Building Bazley's bound for ¹A₁g, ³T₁u and ¹T₁u in two electrons on six charges 3/2 (regular octahedron, R = 1.5 bohr)

Two electrons move in the continuum around fixed point charges: X(1) and X(2) are the poles of a regular octahedron with every edge R, and X(3), X(4), X(5) and X(6) go round its equator, where R = 1.5. In atomic units Ĥ = h₁ + h₂ + 1/r₁₂, with h = −∇²/2 − (3/2)/r_X(1) − (3/2)/r_X(2) − (3/2)/r_X(3) − (3/2)/r_X(4) − (3/2)/r_X(5) − (3/2)/r_X(6). Energies omit the Coulomb energy among the centres, 12·(9/4)/1.5 + 3·(9/4)/2.121 ≈ 21.182. The point group is Oh, with X(1) at (0, 1.06, 0) and the others placed by symmetry. In each of the sectors ¹A₁g (totally symmetric), ³T₁u (transforming like z) and ¹T₁u, the levels are E₀ ≤ E₁ ≤ …, with each multiplet counted once. Which configurations carry the lower bound on E₀?

Bounds are rounded outwards (lower ones down, upper ones up). Gaps and percentages come from the printed numbers.

The states of h below −1.99 are counted by the eigenvalues above 1 of its Birman–Schwinger kernel. Expanding that in 1224 Sturmians, with a bound on the rest, shows that eigenvalue number 27 is at most 0.947, so there are only 26: 3×a₁g + 3×t₁u + 2×eg + 2×t₂g + t₂u + a₂u. Gaussian orbitals |i⟩ approximate those, and a₁g + t₂g more, marked °, allow for correlation. Bounds on their residuals prove h ≥ Σ eᵢ|i⟩⟨i| − 1.99(1 − P), where P projects on all 30. These are the main ones used below, with their radius about the centre of charge and their e:

orbital | √⟨r²⟩ | e
1a₁g | 1.00 | −6.929
1t₁u | 1.25 | −5.490
1eg | 1.44 | −4.382
2a₁g | 1.80 | −3.763
1t₂g | 1.7 | −3.527
2t₁u | 2.4 | −2.905
3t₁u | 2.1 | −2.599
2eg | 2.8 | −2.333
3a₁g | 3.0 | −2.307
2t₂g | 3.1 | −2.094
4a₁g° | 2.4 | −1.295
3t₂g° | 2.5 | −1.046

Without repulsion a configuration has its bare energy, the sum of its e. A state with an electron outside P is only known to lie above −6.929 − 1.99 = −8.919, a ceiling on every bound from these orbitals. Bazley's projection restores part of the repulsion: by Cauchy–Schwarz, 1/r₁₂ is at least the operator that is (Q r₁₂ Q)⁻¹ on a set Q of configurations and 0 elsewhere, so that replacement lowers every level. A bound is set either by an eigenvalue of the matrix inside Q or by something left outside. Q starts from the lowest configuration. Each later step adds the lowest one outside if that holds the bound down, and otherwise the one that gains most at that step. The first few give a certificate: with their bare energies D on a diagonal and a rounded matrix M ≥ Q r₁₂ Q, completing squares in D + M⁻¹ − x leaves as many negative ones as there are eigenvalues below x. That is done with the exact M⁻¹ and shown rounded, without terms under 0.0005, and rounding M and x can leave it a little below the table's row for the same configurations. The conclusions use each table's last row, and not these short certificates.

¹A₁g has 4·5/2 (a₁g⊗a₁g) + 3·4/2 (t₁u⊗t₁u) + 2·3/2 (eg⊗eg) + 3·4/2 (t₂g⊗t₂g) + 1·2/2 (t₂u⊗t₂u) + 1·2/2 (a₂u⊗a₂u) = 27 configurations. From above, 32 correlated Gaussians give −12.9593, which leaves 0.8987 to recover from bare (1a₁g)².

added to Q | its bare energy | bound set by | E₀ ≥ | recovered
(1a₁g)² | −6.929 − 6.929 = −13.858 | Q's matrix | −13.097 | 84.7%
(1t₁u)² | −5.490 − 5.490 = −10.980 | Q's matrix | −13.052 | 89.7%
1a₁g 2a₁g | −6.929 − 3.763 = −10.692 | Q's matrix | −13.027 | 92.5%
1t₁u 2t₁u | −5.490 − 2.905 = −8.395 | Q's matrix | −13.021 | 93.1%
1a₁g 3a₁g | −6.929 − 2.307 = −9.236 | Q's matrix | −13.017 | 93.6%
(1eg)² | −4.382 − 4.382 = −8.764 | Q's matrix | −13.013 | 94.0%
1a₁g 4a₁g° | −6.929 − 1.295 = −8.224 | Q's matrix | −13.010 | 94.4%
all 27 |  | Q's matrix | −12.996 | 95.9%

For the first three, with x = −13.029:

rows of M | rows of M⁻¹, to four decimals | diagonal of D + M⁻¹ − x
1.314  −0.386  −0.342 | 0.8491  0.1860  0.1285 | 0.0201
−0.386  1.571  0.277 | 0.1860  0.6944  −0.0693 | 2.7434
−0.342  0.277  1.859 | 0.1285  −0.0693  0.5719 | 2.9089

The quadratic form is about 2.909(v₃ + 0.044v₁ − 0.024v₂)² + 2.742(v₂ + 0.069v₁)² + 0.0014v₁². Outside Q nothing is below 1a₁g 3a₁g at −9.236, so E₀ ≥ −13.029, against the table's −13.027.

³T₁u has 4·3 (a₁g⊗t₁u) + 3·2 (t₁u⊗eg) + 3·3 (t₁u⊗t₂g) + 2·1 (eg⊗t₂u) + 3·1 (t₂g⊗t₂u) + 3·1 (t₂g⊗a₂u) = 35 configurations. From above, 64 correlated Gaussians give −11.7761, which leaves 0.6429 to recover from bare 1a₁g 1t₁u.

added to Q | its bare energy | bound set by | E₀ ≥ | recovered
1a₁g 1t₁u | −6.929 − 5.490 = −12.419 | Q's matrix | −11.836 | 90.7%
1t₁u 2a₁g | −5.490 − 3.763 = −9.253 | Q's matrix | −11.822 | 92.9%
1t₁u 1eg | −5.490 − 4.382 = −9.872 | Q's matrix | −11.815 | 93.9%
1t₁u 1t₂g | −5.490 − 3.527 = −9.017 | Q's matrix | −11.809 | 94.9%
1a₁g 2t₁u | −6.929 − 2.905 = −9.834 | Q's matrix | −11.804 | 95.7%
1t₁u 3a₁g | −5.490 − 2.307 = −7.797 | Q's matrix | −11.801 | 96.1%
1t₁u 4a₁g° | −5.490 − 1.295 = −6.785 | Q's matrix | −11.800 | 96.3%
all 35 |  | Q's matrix | −11.793 | 97.4%

For the first three, with x = −11.816:

rows of M | rows of M⁻¹, to four decimals | diagonal of D + M⁻¹ − x
1.715  −0.323  −0.229 | 0.6084  0.0901  0.0622 | 0.0054
−0.323  2.102  0.115 | 0.0901  0.4905  −0.0173 | 3.0535
−0.229  0.115  2.074 | 0.0622  −0.0173  0.4900 | 2.4340

The quadratic form is about 3.054(v₂ + 0.030v₁ − 0.006v₃)² + 2.434(v₃ + 0.026v₁)² + 0.0011v₁². Outside Q nothing is below 1a₁g 2t₁u at −9.834, so E₀ ≥ −11.816, against the table's −11.815.

¹T₁u has 4·3 (a₁g⊗t₁u) + 3·2 (t₁u⊗eg) + 3·3 (t₁u⊗t₂g) + 2·1 (eg⊗t₂u) + 3·1 (t₂g⊗t₂u) + 3·1 (t₂g⊗a₂u) = 35 configurations. From above, 64 correlated Gaussians give −11.4832, which leaves 0.9358 to recover from bare 1a₁g 1t₁u.

added to Q | its bare energy | bound set by | E₀ ≥ | recovered
1a₁g 1t₁u | −6.929 − 5.490 = −12.419 | Q's matrix | −11.631 | 84.2%
1t₁u 1eg | −5.490 − 4.382 = −9.872 | Q's matrix | −11.601 | 87.4%
1a₁g 2t₁u | −6.929 − 2.905 = −9.834 | Q's matrix | −11.584 | 89.2%
1t₁u 1t₂g | −5.490 − 3.527 = −9.017 | Q's matrix | −11.570 | 90.7%
1t₁u 2t₂g | −5.490 − 2.094 = −7.584 | Q's matrix | −11.567 | 91.0%
1t₁u 3t₂g° | −5.490 − 1.046 = −6.536 | Q's matrix | −11.562 | 91.6%
1t₁u 2eg | −5.490 − 2.333 = −7.823 | Q's matrix | −11.560 | 91.8%
all 35 |  | Q's matrix | −11.549 | 93.0%

For the first three, with x = −11.585:

rows of M | rows of M⁻¹, to four decimals | diagonal of D + M⁻¹ − x
1.269  −0.306  −0.275 | 0.8533  0.1842  0.0960 | 0.0193
−0.306  1.406  0.022 | 0.1842  0.7511  0.0142 | 2.4641
−0.275  0.022  2.401 | 0.0960  0.0142  0.4274 | 2.1784

The quadratic form is about 2.464(v₂ + 0.075v₁ + 0.006v₃)² + 2.178(v₃ + 0.044v₁)² + 0.0013v₁². Outside Q nothing is below 1a₁g 3t₁u at −9.528, so E₀ ≥ −11.585, against the table's −11.584.

Taking out of the full Q every configuration with an orbital of one symmetry lowers the bounds by:

orbitals | ¹A₁g | ³T₁u | ¹T₁u
a₁g | 0.862 (to bare (1a₁g)²) | 0.626 (to bare 1a₁g 1t₁u) | 0.870 (to bare 1a₁g 1t₁u)
t₁u | 0.052 | 0.626 (to bare 1a₁g 1t₁u) | 0.870 (to bare 1a₁g 1t₁u)
eg | 0.005 | 0.009 | 0.032
t₂g | 0.004 | 0.009 | 0.026
t₂u | 0.001 | under 0.001 | 0.001
a₂u | 0.001 | under 0.001 | under 0.001

The full bounds took 32 s. In the vector that attains each (uncertified), the slack comes from the projected repulsion and from replacing h by e. Those two parts reach from the unrounded bound up to that vector's own true energy, and so need not add up to the gap to the Gaussians' upper bound. That gap is also given relative to the ionization energy (the ion's ground energy, from a separate trial function, less this level's upper bound: −6.928 + 12.959 = 6.031 for ¹A₁g, −6.928 + 11.776 = 4.848 for ³T₁u, −6.928 + 11.483 = 4.555 for ¹T₁u).

sector | leading weights | true − projected repulsion | ⟨h₁ + h₂⟩ − bare | gap
¹A₁g | (1a₁g)² 0.988, (1t₁u)² 0.0068, 1a₁g 2a₁g 0.0036 | 0.8706 − 0.8267 = 0.0439 | 0.0018 | 0.0367 (0.61%)
³T₁u | 1a₁g 1t₁u 0.996, 1t₁u 2a₁g 0.0011, 1t₁u 1eg 0.00090 | 0.6335 − 0.6167 = 0.0168 | 0.0017 | 0.0169 (0.35%)
¹T₁u | 1a₁g 1t₁u 0.989, 1t₁u 1eg 0.0059, 1a₁g 2t₁u 0.0023 | 0.9249 − 0.8406 = 0.0843 | 0.0017 | 0.0658 (1.4%)